73 electrons with spin and two valleys in a two-dimensional parabolic dot

N = 73 electrons with spin and two valleys have H = Σ½(pᵢ² + rᵢ²) + ΣV(rᵢⱼ) on ℝ², in oscillator units, with V = 10/r for each of 2628 pair distances r. E is the ground-state energy.

Bounds are rounded outwards (lower ones down, upper ones up), and the constants in the Onsager bound in the safe direction. Gaps come from the printed numbers.

Filling shells gives 4 × 1 + 8 × 2 + 12 × 3 + 16 × 4 + 20 × 5 + 13 × 6 = 298 for V = 0, of which 297 is internal. Keeping fractions x of the internal kinetic energy and y of the trap leaves 297√(xy).

Tangent: convexity in r² gives 1/r ≥ 3/(2 × 9.05) − r²/(2 × 9.05³). Over 2628 pairs that uses 73 × 10/9.05³ = 0.98487 of the trap, so E ≥ 1 + 297√0.01513 + 39420/9.05, at least 4393.33.

Pairs: give them 0.8 of the kinetic energy and 0.99 of the trap, as 1.6p²/73 + 0.99r²/146 + 10/r each. Its levels are certified to be at least 1.6814 if even and 1.6817 if odd, and the Young diagram [4¹⁸,1] allows the most even pairs, (2628 − 522)/2 = 1053. So E ≥ 1 + 297√(0.2 × 0.01) + 1053 × 1.6814 + 1575 × 1.6817 ≥ 4433.47. Giving them everything, as Hall and Post do, yields 4441.74, which is better.

Onsager: centre a countercharge 73 on the centre of mass, ρ = 0, with surface density ∝ √(12² − ρ²). In the plane its potential is at least 54.75π(1 − ρ²/288)/12, and its self-energy is 1598.7π/12. Spreading each electron on a sphere of radius 12/√219 costs at most √219/12. As field energy is positive, ΣV + 0.995384 × ½Σρᵢ² ≥ 10 × (627.8080 − 90.0252) up to rounding, so E ≥ 1 + 297√0.004616 + 5377.8280, at least 5399.00.

From above, average the C(24, 13) determinants of least quanta at internal frequency Ω. By relative quanta q, with 1/r in units of √(πΩ/2):
q | pairs | ⟨1/r⟩ | product
0 | 244.977 | 1 | 244.977
1 | 535.490 | 1/2 | 267.745
2 | 339.822 | 1/2 | 169.911
3 | 518.101 | 3/8 | 194.288
4 | 263.478 | 3/8 | 98.804
5 | 339.584 | 5/16 | 106.120
6 | 145.424 | 5/16 | 45.445
7 | 153.101 | 35/128 | 41.864
8 | 49.818 | 35/128 | 13.622
9 | 33.615 | 63/256 | 8.272
10 | 4.590 | 63/256 | 1.130
The sum is 1192.178, so the energy is 1 + 148.5(Ω + 1/Ω) + 14941.735√Ω, and Ω = 0.07 gives E ≤ 6086.04.

Relative to the shift 6086.04 − 298, the gaps are 29% for the tangent, 28% for pairs and 12% for Onsager, so 5399.00 ≤ E ≤ 6086.04.

For other N:
N | free | tangent point | tangent bound | radius | Onsager | Ω | upper
36 | 104 | 7.15 | 1335.34 | 9.5 | 1546.43 | 0.08 | 1842.89
72 | 292 | 9 | 4293.33 | 11.95 | 5270.61 | 0.07 | 5946.72
74 | 304 | 9.1 | 4493.85 | 12.05 | 5528.39 | 0.07 | 6226.62
146 | 834 | 11.4 | 14029.08 | 15.15 | 17961.26 | 0.06 | 19532.09